Density-matrix bounds for the ozone radical cation (O₃⁺) as its O–O bonds stretch, (7e, 7o)

The model geometry is C2v, with these bond lengths in Å: O1–O2, O2–O3 1.19. Angle: O1–O2–O3 136°. From there O1–O2 and O2–O3 are set to r = 1.19, 1.4, 1.7, 2, 2.4 and 3 Å, the pieces moving rigidly. At each point H is the Coulomb Hamiltonian of 7 electrons in the 7 natural orbitals of a ²A₁ CASSCF/cc-pVDZ solution, with 8 inner orbitals (4 a₁, 1 b₁, 3 b₂) kept full. This finite model is defined by its integrals in double precision, and its lower bounds say nothing about the continuum.

Orbitals at 1.19 Å (C2v labels; main atomic weights):
1 (a₁): in-plane π(O–O); O1/O3 2p 49%, O2 2p 36%
2 (b₂): σ(O–O); O1/O3 2p 54%, O2 2p 43%
3 (a₂): nonbonding π; O1/O3 2p 100%
4 (a₁): in-plane π*(O–O); O1/O3 2p 68%, O2 2p 25%
5 (b₁): π*(O–O); O1/O3 2p 71%, O2 2p 27%
6 (a₁): σ*(O–O); O1/O3 2p 49%, O2 2s 22%
7 (b₂): σ*(O–O); O2 2p 41%, O1/O3 2p 41%

E(r) is H's lowest doublet eigenvalue, in millihartree (mEh) from −223.783 hartree. The correlation energy will mean its depth below Φ, the high-spin determinant of these orbitals with most weight in that state. How do the lower bounds hold up along this path, and what do they prove about its shape?

Energy bounds are rounded outwards (lower ones down, upper ones up). The gaps and percentages that follow come from the printed numbers.

⟨H⟩ is linear in the one- and two-electron density matrices (the moments), so its minimum under conditions that every state obeys is a lower bound, here certified in interval arithmetic. The minimizing moments are called the optimum. With annihilators a, occupations n = a†a and their total N, ⟨B†B⟩ ≥ 0 for any linear combination B of monomials aa (D), a†a† (Q) or a†a (G). For aaa (T1) or a†aa (T2), the three-electron terms cancel in ⟨B†B + BB†⟩ ≥ 0. With S_z = S = 1/2, the sum rules are ⟨X(N↑ − 4)⟩ = ⟨X(N↓ − 3)⟩ = ⟨XS₊⟩ = 0 for X = 1 or a†a.

Full CI gives the trial state Ψ (²A₁), which is numerically exact, so the gaps below are the lower bounds' own slack.
r | natural occupations | weight of Φ | correlation energy | E ≤
1.19 Å | 1.98 1.97 1.76 1.00 0.24 0.03 0.02 | 0.85 | 182 | −182.047
1.4 Å | 1.95 1.92 1.43 1.00 0.57 0.07 0.05 | 0.66 | 324 | −147.92
1.7 Å | 1.83 1.75 1.08 1.00 0.92 0.22 0.20 | 0.39 | 530 | −89.38
2 Å | 1.46 1.42 1.01 1.01 0.99 0.57 0.53 | 0.17 | 719 | −68.68
2.4 Å | 1.17 1.16 1.00 1.00 1.00 0.83 0.83 | 0.06 | 921 | −72.08
3 Å | 1.06 1.03 1.00 1.00 1.00 0.97 0.94 | 0.04 | 1096 | −75.13
At 1.7 Å, 2 Å, 2.4 Å and 3 Å, Φ is a poor reference. It may lie well above the Hartree–Fock determinant, which would make the relative gaps there look smaller.

Lower bounds, with each gap as a share of the correlation energy:
r | DQ | DQG | DQG+T1 | DQG+T1+T2
1.19 Å | −837 (360%) | −198.22 (8.9%) | −189.58 (4.1%) | −182.749 (0.39%)
1.4 Å | −1689 (476%) | −177.4 (9.1%) | −163.43 (4.8%) | −150.38 (0.76%)
1.7 Å | −2344 (425%) | −136.8 (8.9%) | −115.0 (4.8%) | −99.12 (1.8%)
2 Å | −2599 (352%) | −113.3 (6.2%) | −92.6 (3.3%) | −83.64 (2.1%)
2.4 Å | −2757 (292%) | −101.4 (3.2%) | −87.36 (1.7%) | −83.14 (1.2%)
3 Å | −2867 (255%) | −104.4 (2.7%) | −94.80 (1.8%) | −91.89 (1.5%)
mean seconds | 0.3 | 0.5 | 1.0 | 5.8

Next is the DQG optimum, uncertified. An eigenvalue is the least value of a condition's mean square over B with coefficients of norm 1 (– if above −10⁻⁵). At 1.4 Å, 1.7 Å, 2 Å, 2.4 Å and 3 Å another doublet is so close that the optimum may resemble a mixture of states.
r | DQG gap | largest difference from Ψ's occupations | T1 eigenvalue | T2 eigenvalue | gap closed by T1
1.19 Å | 16.173 | 0.025 | −0.0091 | −0.017 | 53%
1.4 Å | 29.48 | 0.044 | −0.024 | −0.041 | 47%
1.7 Å | 47.42 | 0.076 | −0.063 | −0.084 | 46%
2 Å | 44.62 | 0.16 | −0.099 | −0.15 | 46%
2.4 Å | 29.32 | 0.18 | −0.13 | −0.19 | 48%
3 Å | 29.27 | 0.18 | −0.11 | −0.17 | 33%

At 1.19 Å, Ψ has the leading weights |2221000⟩ 0.855, |2201200⟩ 0.107, |2111110⟩ 0.0066 (digits are occupations of that point's natural orbitals, in order). The DQG optimum violates T2, for example on orbitals 1 [in-plane π(O–O)], 2 [σ(O–O)], 4 [in-plane π*(O–O)] and 6 [σ*(O–O)]. Take B₁ = a†₂↓a₄↓a₁↓ and B₂ = a†₂↓a₆↓a₁↓ (braces are anticommutators).
rounded mean of | Ψ | DQG
{B₁†, B₁} = n₁↓(1−n₂↓)n₄↓ + (1−n₁↓)n₂↓(1−n₄↓) = n₂↓ − n₁↓n₂↓ + n₁↓n₄↓ − n₂↓n₄↓ | 0.0144 | 0.0092
{B₂†, B₂} = n₁↓(1−n₂↓)n₆↓ + (1−n₁↓)n₂↓(1−n₆↓) | 0.0085 | 0.0048
{B₁†, B₂} = [n₁↓(1−n₂↓) − (1−n₁↓)n₂↓]a†₄↓a₆↓ = (n₁↓ − n₂↓)a†₄↓a₆↓ | 0.0091 | 0.0109
In the last column the cross term's size exceeds the Cauchy–Schwarz limit √(0.0092×0.0048) = 0.0066. For B = B₁ − B₂, ⟨B†B + BB†⟩ = 0.0092 + 0.0048 − 2×0.0109 = −0.0078, against 0.0047 in Ψ. Alone, this 2×2 block gives E ≥ −197.83, closing 2.4% of the gap.

That optimum also violates T1, for example on orbitals 2 [σ(O–O)], 4 [in-plane π*(O–O)] and 6, 7 [σ*(O–O)]. Take B₁ = a₇↑a₆↑a₂↓ and B₂ = a₇↑a₄↓a₂↑.
rounded mean of | Ψ | DQG
{B₁†, B₁} = n₂↓n₆↑n₇↑ + (1−n₂↓)(1−n₆↑)(1−n₇↑) = 1 − n₂↓ − n₆↑ − n₇↑ + n₂↓n₆↑ + n₂↓n₇↑ + n₆↑n₇↑ | 0.0091 | 0.0075
{B₂†, B₂} = n₂↑n₄↓n₇↑ + (1−n₂↑)(1−n₄↓)(1−n₇↑) | 0.0064 | 0.0004
{B₁†, B₂} = [n₇↑ + (1−n₇↑)]a†₂↓a†₆↑a₄↓a₂↑ = a†₂↓a†₆↑a₄↓a₂↑ | −0.0041 | −0.0065
In the last column the cross term's size exceeds the Cauchy–Schwarz limit √(0.0075×0.0004) = 0.0017. For B = B₁ + B₂, ⟨B†B + BB†⟩ = 0.0075 + 0.0004 − 2×0.0065 = −0.0051, against 0.0073 in Ψ. Alone, this 2×2 block gives E ≥ −198.13, closing 0.6% of the gap.

At 1.7 Å, where the DQG gap is largest in mEh, Ψ has the leading weights |2221000⟩ 0.395, |2201200⟩ 0.329, |2121010⟩ 0.027. The DQG optimum violates T1, for example on orbitals 2 [σ(O–O)], 4 [in-plane π*(O–O)] and 6 [σ*(O–O)]. Take B₁ = a₆↓a₄↓a₂↑ and B₂ = a₆↓a₄↑a₂↓.
rounded mean of | Ψ | DQG
{B₁†, B₁} = n₂↑n₄↓n₆↓ + (1−n₂↑)(1−n₄↓)(1−n₆↓) = 1 − n₂↑ − n₄↓ − n₆↓ + n₂↑n₄↓ + n₂↑n₆↓ + n₄↓n₆↓ | 0.029 | 0.006
{B₂†, B₂} = n₂↓n₄↑n₆↓ + (1−n₂↓)(1−n₄↑)(1−n₆↓) | 0.052 | −0.001
{B₁†, B₂} = [n₆↓ + (1−n₆↓)]a†₂↑a†₄↓a₄↑a₂↓ = a†₂↑a†₄↓a₄↑a₂↓ | −0.021 | −0.035
The last column's −0.001 for B₂ is already impossible, and the cross term makes it worse. For B = B₁ + B₂, ⟨B†B + BB†⟩ = 0.006 − 0.001 − 2×0.035 = −0.065, against 0.039 in Ψ. Alone, this 2×2 block gains next to nothing.

That optimum also violates T2, for example on orbitals 2 [σ(O–O)], 3 [nonbonding π], 4 [in-plane π*(O–O)], 5 [nonbonding π] and 6 [σ*(O–O)]. Take B₁ = a†₃↓a₆↓a₄↓ and B₂ = a†₅↑a₆↓a₂↑.
rounded mean of | Ψ | DQG
{B₁†, B₁} = (1−n₃↓)n₄↓n₆↓ + n₃↓(1−n₄↓)(1−n₆↓) = n₃↓ − n₃↓n₄↓ − n₃↓n₆↓ + n₄↓n₆↓ | 0.447 | 0.371
{B₂†, B₂} = n₂↑(1−n₅↑)n₆↓ + (1−n₂↑)n₅↑(1−n₆↓) | 0.055 | 0.024
{B₁†, B₂} = −[n₆↓ + (1−n₆↓)]a†₄↓a†₅↑a₃↓a₂↑ = −a†₄↓a†₅↑a₃↓a₂↑ | −0.096 | −0.159
In the last column the cross term's size exceeds the Cauchy–Schwarz limit √(0.371×0.024) = 0.094. For B = B₁ + 2B₂, ⟨B†B + BB†⟩ = 0.371 + 4×0.024 − 4×0.159 = −0.169, against 0.283 in Ψ. Alone, this 2×2 block gains next to nothing.

At 3 Å, Ψ has the leading weights |2121100⟩ 0.047, |2201110⟩ 0.047, |2101120⟩ 0.044. The DQG optimum violates T1, for example on orbitals 2 [σ(O–O)], 3 [nonbonding] and 6 [σ*(O–O)]. For B = a₆↑a₃↑a₂↑, {B†, B} = n₂↑n₃↑n₆↑ + (1−n₂↑)(1−n₃↑)(1−n₆↑) = 1 − n₂↑ − n₃↑ − n₆↑ + n₂↑n₃↑ + n₂↑n₆↑ + n₃↑n₆↑ has the mean 0.028 in Ψ, but −0.065 in that optimum. Alone, this inequality gains next to nothing.

One point's lower bound and another's upper bound enclose E(3 Å) − E(1.19 Å), which the trial energies put at 106.917.
conditions | at least | at most | width over that
DQG | −104.4 − (−182.047) = 77.647 | −75.13 − (−198.22) = 123.09 | 43%
DQG+T1 | −94.80 − (−182.047) = 87.247 | −75.13 − (−189.58) = 114.45 | 25%
DQG+T1+T2 | −91.89 − (−182.047) = 90.157 | −75.13 − (−182.749) = 107.619 | 16%
DQG proves that 1.19 Å is the lowest of these points in this orbital space, whereas DQ cannot rule out 1.4 Å, 1.7 Å, 2 Å, 2.4 Å or 3 Å.